7 particles with the logarithmic repulsion −ln r in a periodic 2D cell

7 identical classical particles lie in a periodic cell of area 7, which is a 60° rhombus. They and their images interact by v(r) = −ln r, in a uniform neutralizing background. Enclose e₀, the least value of the energy per particle e.

Bounds, including the one on the difference from the infinite crystal, are rounded outwards (lower ones down, upper ones up). Gaps come from the printed bounds.

The edges are 2.843, 2.843, and the wave exp(2πik·x) with indices (n₁ n₂) has k² = q/6.062, where q = n₁² + n₂² − n₁n₂. Take Ewald's split v = s + w with s = ½E₁(πr²), and let a hat denote the Fourier transform. Then e = b + ½ Σ s(r) + ½ Σ m ŵ(k). The first sum is over a particle's partners and images, averaged over particles, and the second over k ≠ 0, with m = |Σ exp(2πik·x)|²/49. The constant is b = [−ŝ(0) − w(0)]/2 = −0.6804863877. Both sums are nonnegative, so e₀ ≥ −0.6805.

A Bravais lattice fits if its reciprocal basis has integer indices with determinant ±7. The best found are:
basis | q | first three r (partners) | ½ Σ s | ½ Σ m ŵ | e, at most
(1 3) (3 2) | 7, 7 | 1.075 (6), 1.861 (6), 2.149 (6) | 0.0089343196 | 0.0109933539 | −0.660558714
(1 2) (4 1) | 3, 13 | 0.703 (2), 1.407 (2), 1.464 (4) | 0.0464 | 0.0683 | −0.5657
(1 0) (4 7) | 1, 37 | 0.406 (2), 0.812 (2), 1.218 (2) | 0.292 | 0.606 | 0.218
None of 303 numerical descents beats the first.

Following Delsarte and Yudin, move a function g(x) = Σ g_k cos(2πk·x)/7 from the first sum to the second. Both stay nonnegative if g lies below s summed over images and g_k ≥ −ŵ(k), and the bound rises by [g₀ − g(0)]/2. Linear programs find g, and Taylor bounds on boxes prove the inequality. Gaps are relative to the 0.0199 between b and the upper bound. Unused waves have g_k = 0, so their ½ Σ m ŵ is dropped, which is listed for the best trial on the same scale. The relaxed (dual) optimum can give an unused wave an impossible m ≤ −0.002, and the first with k² < 5.5 is named.
q up to | waves | lower bound | gap | dropped | violated | seconds
1 | 6 | −0.6730 | 63% | 55% | m(2 1) = −0.25 | 0.1
4 | 18 | −0.6716 | 55% | 55% | – | 0.1
13 | 54 | −0.66056141 | 0.014% | under 0.1% | – | 0.3 (second of two passes)
19 | 72 | −0.66056140 | 0.013% | under 0.1% | – | 0.06
28 | 108 | −0.660558756 | 0.00021% | under 0.1% | – | 0.06 (second of two passes)
So −0.660558756 ≤ e₀ ≤ −0.660558714. The smallest gaps also reflect the solver's tolerance, which tightens from row to row.

Some waves of the best certificate, with m averaged over those related by symmetry (uncertified; 0 means zero within the solvers' tolerance):
indices | number | q | k | ŵ | ŵ + g_k | m, relaxed | m, trial
(1 1) | 6 | 1 | 0.406 | 0.575 | 0.505 | 0 | 0
(2 1) | 6 | 3 | 0.703 | 0.0679 | 0.0224 | 0 | 0
(2 2) | 6 | 4 | 0.812 | 0.0303 | 4.4×10⁻⁵ | 0 | 0
(3 2) | 12 | 7 | 1.075 | 0.00366 | 0 | 0.50 | 0.50
(3 3) | 6 | 9 | 1.218 | 0.00101 | 3.3×10⁻⁵ | 0 | 0
(4 2) | 6 | 12 | 1.407 | 0.000160 | 2.3×10⁻⁵ | 0 | 0
(4 3) | 12 | 13 | 1.464 | 8.80×10⁻⁵ | 0.00255 | 0 | 0
(4 4) | 6 | 16 | 1.625 | 1.51×10⁻⁵ | 2.0×10⁻⁵ | 0 | 0
(5 3) | 12 | 19 | 1.770 | 2.69×10⁻⁶ | 1.3×10⁻⁵ | 0 | 0

The infinite triangular crystal has e = −0.660558714. The trial matches that, and nothing in this cell is more than 4.2×10⁻⁸ lower.